Cutting a C₁₂H₁₂ non-Kekulé diradical with one hexagon into fragments: lower bounds in the Hubbard model

The molecule is C₁₂H₁₂, with the SMILES [CH2]C(=C)C([CH2])=Cc1ccccc1. Its 12 carbons, numbered in that order, have one π orbital each, and the 12 bonds are 1–2–3, 4–5, 6–7–…–12, 2–4, 4–6 and 7–12. The Hamiltonian is H = −t Σ hᵢⱼ + U Σ nᵢ↑nᵢ↓, where hᵢⱼ = Σσ (c†ᵢσ cⱼσ + h.c.) hops along a bond. Here t = 1 and U = 4, so energies are in units of t.

We bound E₀, the lowest energy of this finite lattice model with 12 π electrons, using interacting pieces of at most six atoms.

Bounds are rounded outwards (lower ones down, upper ones up), unless marked “about”. Gaps and percentages come from the printed numbers.

From above, the best determinant found, which breaks spin symmetry with |n↑ − n↓| up to 0.89, gives −5.562 and a Lanczos vector of spin 0 over 853,776 determinants gives E₀ ≤ −6.774, with a hopping energy of −11.5. For a lower bound, put xᵢ = nᵢ − 1 and qᵢ = xᵢ²/2. Since Σxᵢ = 0, the on-site terms equal 4Σqᵢ. If H is cut into pieces, E₀ is at least the sum of their lowest eigenvalues, each taken over all electron numbers N and spins S (Anderson's bound).

Start with the hexagons with linking pieces. A linking piece is a bond that those rings miss, with its neighbours if that makes at most six. Each term is shared equally among those of the four pieces that contain it.

piece | how many | N, S | energy ≥
−(h₁₂ + h₂₃) − (1/2)(h₂₄ + h₄₅) − (1/3)h₄₆ + 4(q₁ + q₃) + 2(q₂ + q₅) + (4/3)(q₄ + q₆) | 1 | 6, 0 | −2.160
−(1/2)(h₂₄ + h₄₅ + h₆₇) − (1/3)h₄₆ + 2(q₂ + q₅) + (4/3)(q₄ + q₆ + q₇) | 1 | 5, 1/2 | −1.298
−(1/3)h₄₆ − (1/2)(h₆₇ + h₇₈ + h₇,₁₂) + (4/3)(q₄ + q₆ + q₇) + 2(q₈ + q₁₂) | 1 | 5, 1/2 | −1.162
−(1/2)(h₇₈ + h₇,₁₂) − (h₈₉ + h₉,₁₀ + h₁₀,₁₁ + h₁₁,₁₂) + (4/3)q₇ + 2(q₈ + q₁₂) + 4(q₉ + q₁₀ + q₁₁) | 1 | 6, 0 | −3.414

So E₀ ≥ −2.160 − 1.298 − 1.162 − 3.414 = −8.034. The pieces' ground states disagree: ⟨h₄₆⟩ is 0.45 in {2, 4, 5, 6, 7} but 1.24 in {4, 6, 7, 8, 12} (the symmetry-averaged trial state has 0.91), and ⟨q₆⟩ is 0.041 in {1, 2, 3, 4, 5, 6} but 0.123 in {2, 4, 5, 6, 7} (the trial state has 0.088). Moving a little of a term to the piece where it contributes the higher energy raises the sum.

The next table tunes the shares, then adds a free-electron piece that spans the whole graph (its minimum is −Σ|one-electron levels|), and then lets overlapping pieces trade terms Sᵢ·Sⱼ, xᵢxⱼ and longer hops that cancel in the sum. A piece that lies inside a larger one is dropped.

pieces | how many | atoms in each | equal | tuned | free piece | trades | gap/hopping energy | seconds
bonds | 12 | 2 | −14.931 | −14.833 | −11.841 | −11.841 | 44% | 1.1
stars (an atom and its neighbours) | 9 | 3–4 | −8.938 | −7.816 | −7.816 | −7.695 | 8.0% | 2.2
connected triples | 15 | 3 | −9.854 | −8.968 | −8.917 | −8.872 | 18% | 3.6
hexagons with linking pieces | 4 | 5–6 | −8.034 | −7.177 | −7.177 | −7.070 | 2.6% | 11
connected sets of four | 19 | 4 | −9.712 | −7.593 | −7.593 | −7.361 | 5.1% | 8.5
bonds with all their neighbours | 9 | 4–6 | −8.647 | −7.420 | −7.420 | −7.227 | 3.9% | 10

For the hexagons with linking pieces, the three steps remove 68%, 0% and 8% of the equal shares' gap. Without the free piece, the tuned bonds do worse than simply dropping U, which gives about −14.57.

Here is a whole certificate on the hexagons with linking pieces, with the shares from the column “trades” rounded. A piece's slack is its mean in the trial state less its bound.

piece | copies | N, S | energy ≥ | slack
−(h₁₂ + h₂₃) − 0.85h₂₄ − 0.54h₄₅ − 0.47h₄₆ + 4(q₁ + q₂ + q₃) + 2.73q₄ + 2.16q₅ + 0.13q₆ + 0.05x₂x₄ + 0.07x₂x₅ − 0.03x₂x₆ + 0.23x₄x₅ − 0.39x₄x₆ − 0.42x₅x₆ − 0.01S₂·S₄ − 0.1S₂·S₅ + 0.1(S₂·S₆ + S₄·S₅) + 0.12S₄·S₆ + 0.48S₅·S₆ | 1 | 6, 0 | −2.137 | 0.016
−0.14h₂₄ − 0.02h₂₇ − 0.45h₄₅ − 0.35h₄₆ − 0.01h₅₇ − 0.4h₆₇ + 1.27q₄ + 1.84q₅ + 2.08q₆ + 0.1q₇ − 0.05x₂x₄ − 0.07x₂x₅ + 0.03x₂x₆ − 0.23x₄x₅ + 0.37x₄x₆ − 0.28x₄x₇ + 0.42x₅x₆ − 0.57x₆x₇ + 0.01S₂·S₄ + 0.1S₂·S₅ − 0.1(S₂·S₆ + S₄·S₅) + 0.03S₄·S₆ − 0.02S₄·S₇ − 0.48S₅·S₆ − 0.33S₆·S₇ | 1 | 4, 0 or 6, 0 | −0.713 | 0.031
−0.18h₄₆ − 0.01(h₄₈ + h₄,₁₂) − 0.59h₆₇ − 0.57(h₇₈ + h₇,₁₂) + 1.79q₆ + 3.67q₇ + 0.26(q₈ + q₁₂) + 0.02x₄x₆ + 0.28x₄x₇ + 0.57x₆x₇ + 0.08(x₇x₈ + x₇x₁₂) − 0.2x₈x₁₂ − 0.15S₄·S₆ + 0.02S₄·S₇ + 0.33(S₆·S₇ + S₈·S₁₂) + 0.44(S₇·S₈ + S₇·S₁₂) | 1 | 4, 1 or 6, 1 | −1.422 | 0.142
−0.4(h₇₈ + h₇,₁₂) − 0.01h₇,₁₀ − (h₈₉ + h₉,₁₀ + h₁₀,₁₁ + h₁₁,₁₂) + 0.23q₇ + 3.74(q₈ + q₁₂) + 4(q₉ + q₁₀ + q₁₁) − 0.08(x₇x₈ + x₇x₁₂) + 0.2x₈x₁₂ − 0.44(S₇·S₈ + S₇·S₁₂) − 0.33S₈·S₁₂ | 1 | 6, 0 | −2.681 | 0.081
−0.01(h₂₄ + h₄₅ + h₆₇) + 0.02h₂₇ + 0.01(h₄₈ + h₄,₁₂ + h₅₇ + h₇,₁₀) − 0.03(h₇₈ + h₇,₁₂) | 1 | free | −0.123 | 0.032

So E₀ ≥ −2.137 − 0.713 − 1.422 − 2.681 − 0.123 = −7.076. The slacks add up to 0.302, which is this certificate's gap, and 47% of that lies in the piece on {4, 6, 7, 8, 12}. The best entry in the table of all the cuts gives −7.070 ≤ E₀ ≤ −6.774.